Free energy of the Ising model with couplings of both signs in a field on the deltoidal trihexagonal lattice with two types of bond

The infinite deltoidal trihexagonal lattice has sites A to F in each cell (x,y). With a bare letter meaning cell 0, the bonds of type 1 are the translates of A–B, A–C, A–F(0,−1), B–D(−1,0), C–D and D–F; those of type 2 are the translates of B–E, B–E(0,−1), C–E, C–E(1,−1), E–F and E–F(−1,0). Each site has a spin + or −, and δᵢⱼ is 1 for equal spins and 0 otherwise, while uᵢ is 1 for + and 0 for −. The Boltzmann weight has a factor (11/10)^δᵢⱼ for each bond of type 1, (2/5)^δᵢⱼ for each bond of type 2 and (3/2)^uᵢ for each site. Up to a shift of the energy's zero, that is H = −ΣJσᵢσⱼ − hΣσᵢ with βJ₁ = 0.048, βJ₂ = −0.458 and βh = 0.203. Z sums these weights on a box of N sites with free boundaries. Bound p = lim (ln Z)/N, which is −βf per site.

Bounds are rounded outwards (lower ones down, upper ones up). Gaps and percentages come from the printed numbers.

Give the states +, − independent probabilities (2/3, 1/3) on A and D; (9/10, 1/10) on B, C and F; (1/46, 45/46) on E. By Gibbs–Bogoliubov, p is at least any state's entropy plus its mean log weight, here 0.392168 + (19/30) ln(11/10) + 0.117391 ln(2/5) + 0.675845 ln(3/2), so p ≥ 0.6189.

Order the sites by y, then x, then letter, and write the weight as a product of one factor W per site, which depends on that site and on a few earlier ones, its shield. Summing over the last site turns its W into a number R(shield), and so on backwards, so each site multiplies Z by between min R and max R. Moving a positive factor from some sites in one W to their translates in another leaves p unchanged, and can make R more even. Each site is numbered 0, and its shield 1, 2, … is the first k of its list, but always includes those before the semicolon, with which it interacts.
A: F(0,−1); E(1,−1), E(0,−1), F(−1,0), D(−1,0), E(−1,0), E(2,−1), E(3,−1), E(−2,0)
B: A, D(−1,0), E(0,−1); F(−1,0), E(1,−1), E(−1,0), E(2,−1), E(3,−1), E(−2,0)
C: A, E(1,−1); F(−1,0), B, E(2,−1), E(−1,0), E(3,−1), E(−2,0), E(4,−1)
D: C; E(1,−1), F(−1,0), B, E(2,−1), E(3,−1), E(−1,0), E(4,−1), E(−2,0)
E: C, B, F(−1,0); E(−1,0), E(2,−1), E(1,−1), D, E(3,−1), E(−2,0)
F: E, D; E(2,−1), E(1,−1), E(3,−1), E(4,−1), E(−1,0), E(5,−1), F(1,−1)

With nothing moved, only the sites that interact with site 0 matter.
A: W = (11/10)^δ₀₁ · (3/2)^u₀, so R(+) = 33/20 + 1 = 53/20, R(−) = 3/2 + 11/10 = 13/5.
B: W = (11/10)^(δ₀₁ + δ₀₂) · (2/5)^δ₀₃ · (3/2)^u₀, so R(+++) = 363/500 + 1 = 863/500, R(++−) = 363/200 + 2/5 = 443/200, R(+−+) = R(−++) = 33/50 + 11/10 = 44/25, R(+−−) = R(−+−) = 33/20 + 11/25 = 209/100, R(−−+) = 3/5 + 121/100 = 181/100, R(−−−) = 3/2 + 121/250 = 248/125.
C: W = (11/10)^δ₀₁ · (2/5)^δ₀₂ · (3/2)^u₀, so R(++) = 33/50 + 1 = 83/50, R(+−) = 33/20 + 2/5 = 41/20, R(−+) = 3/5 + 11/10 = 17/10, R(−−) = 3/2 + 11/25 = 97/50.
D: W = (11/10)^δ₀₁ · (3/2)^u₀, so R(+) = 33/20 + 1 = 53/20, R(−) = 3/2 + 11/10 = 13/5.
E: W = (2/5)^(δ₀₁ + δ₀₂ + δ₀₃) · (3/2)^u₀, so R(+++) = 12/125 + 1 = 137/125, R(++−) = R(+−+) = R(−++) = 6/25 + 2/5 = 16/25, R(+−−) = R(−+−) = R(−−+) = 3/5 + 4/25 = 19/25, R(−−−) = 3/2 + 8/125 = 391/250.
F: W = (11/10)^δ₀₂ · (2/5)^δ₀₁ · (3/2)^u₀, so R(++) = 33/50 + 1 = 83/50, R(+−) = 3/5 + 11/10 = 17/10, R(−+) = 33/20 + 2/5 = 41/20, R(−−) = 3/2 + 11/25 = 97/50.
Hence 13/5 × 863/500 × 83/50 × 13/5 × 16/25 × 83/50 ≤ e^(6p) ≤ 53/20 × 443/200 × 41/20 × 53/20 × 391/250 × 41/20, and 0.504 ≤ p ≤ 0.772.

At k = 1, move factors from 2 of B to 0 of D; 3 of B to 0 of E; 2 of C to 0 of E; 1 of D to 0 of C; 2 of E to 0 of B; 1 of E to 0 of C and 1 of F to 0 of E.
A: W = (11/10)^δ₀₁ · (3/2)^u₀, so R(+) = 33/20 + 1 = 53/20, R(−) = 3/2 + 11/10 = 13/5.
B: W = (11/10)^(δ₀₁ + δ₀₂) · (2/5)^δ₀₃ · (3/2)^u₀ · (22/23)^u₂ · (6/5)^u₃ · (16/15)^u₀, so R(+++) = 0.889 + 1.148 = 2.037, R(++−) = 1.8518 + 0.3826 ≈ 2.234, R(+−+) = 2.165, R(+−−) = 2.200, R(−++) = 2.071, R(−+−) = 2.104, R(−−+) = 2.220, R(−−−) = 2.084.
C: W = (11/10)^δ₀₁ · (2/5)^δ₀₂ · (3/2)^u₀ · (6/5)^u₂ · (36/35)^u₀ · (16/15)^u₀, so R(++) = 0.869 + 1.200 = 2.069, R(+−) = 1.810 + 0.400 = 2.210, R(−+) = 0.790 + 1.320 = 2.110, R(−−) = 1.646 + 0.440 = 2.086.
D: W = (11/10)^δ₀₁ · (3/2)^u₀ · (23/22)^u₀ · (35/36)^u₁, so R(+) = 161/96 + 35/36 = 763/288, R(−) = 69/44 + 11/10 = 587/220.
E: W = (2/5)^(δ₀₁ + δ₀₂ + δ₀₃) · (3/2)^u₀ · (5/6)^(2u₀) · (15/16)^(u₁ + u₂) · (6/7)^u₀, so R(+++) = 0.0502 + 0.8789 = 0.9291, R(++−) = 0.12556 + 0.35156 ≈ 0.4771, R(+−+) = R(−++) = 0.1339 + 0.3750 = 0.5089, R(+−−) = R(−+−) = 0.3348 + 0.1500 = 0.4848, R(−−+) = 0.3571 + 0.1600 = 0.5171, R(−−−) = 0.8929 + 0.0640 = 0.9569.
F: W = (11/10)^δ₀₂ · (2/5)^δ₀₁ · (3/2)^u₀ · (7/6)^u₁, so R(++) = 77/100 + 7/6 = 581/300, R(+−) = 7/10 + 77/60 = 119/60, R(−+) = 33/20 + 2/5 = 41/20, R(−−) = 3/2 + 11/25 = 97/50.
Hence, rounding outwards, 13/5 × 2.036 × 2.068 × 763/288 × 0.4771 × 581/300 ≤ e^(6p) ≤ 53/20 × 2.235 × 2.211 × 587/220 × 0.9569 × 41/20, and 0.548 ≤ p ≤ 0.705.

Next, arbitrary moved factors are optimized for each side separately, the lower one by a local search. The upper bound is then the Markov entropy decomposition, which replaces the entropy per site by that of a site given its shield. Gaps are relative to Δ = p − 0.4854, the gain over uniformly random states, which is 0.145 at the midpoint of the best bounds.
k | shield states | p ≥ | p ≤ | gap/Δ | time
1 | 28 | 0.624 | 0.694 | 48% | 0.2 s
2 | 32 | 0.625 | 0.688 | 43% | 0.2 s
3 | 48 | 0.626 | 0.655 | 20% | 0.2 s
4 | 96 | 0.6291 | 0.6381 | 6.2% | 0.2 s
5 | 192 | 0.6296 | 0.6332 | 2.5% | 0.3 s
6 | 384 | 0.6299 | 0.6321 | 1.5% | 0.6 s
7 | 768 | 0.63052 | 0.63085 | 0.23% | 2 s
8 | 1,536 | 0.63054 | 0.63082 | 0.19% | 6 s
9 | 3,072 | 0.630574 | 0.630627 | 0.037% | 43 s

The Bethe approximation, 0.63023, lies 0.24% of Δ below the best lower bound. At k = 6, the upper bound is 0.772 with nothing moved, 0.6938 with one-site factors, 0.6342 with pairs, 0.6322 with triples and 0.6321 with four-site factors, as with all factors.

The local distribution that attains the k = 9 upper bound has, uncertified, ⟨δᵢⱼ⟩ = 0.613 on type 1, ⟨δᵢⱼ⟩ = 0.166 on type 2 and ⟨uᵢ⟩ = 0.653, against 0.633, 0.117 and 0.676 in the product state. With the weight (3/2)^(uᵢ) changed to w^(uᵢ), the bounds on p are these.
w | product state ≥ | k = 6 ≥ | k = 6 ≤
8/7 | 0.441 | 0.4591 | 0.4654
5/4 | 0.498 | 0.5136 | 0.5179
4/3 | 0.540 | 0.5540 | 0.5573
3/2 | 0.618 | 0.6299 | 0.6321
5/3 | 0.690 | 0.6999 | 0.7015
2 | 0.817 | 0.82487 | 0.82583
3 | 1.111 | 1.11680 | 1.11728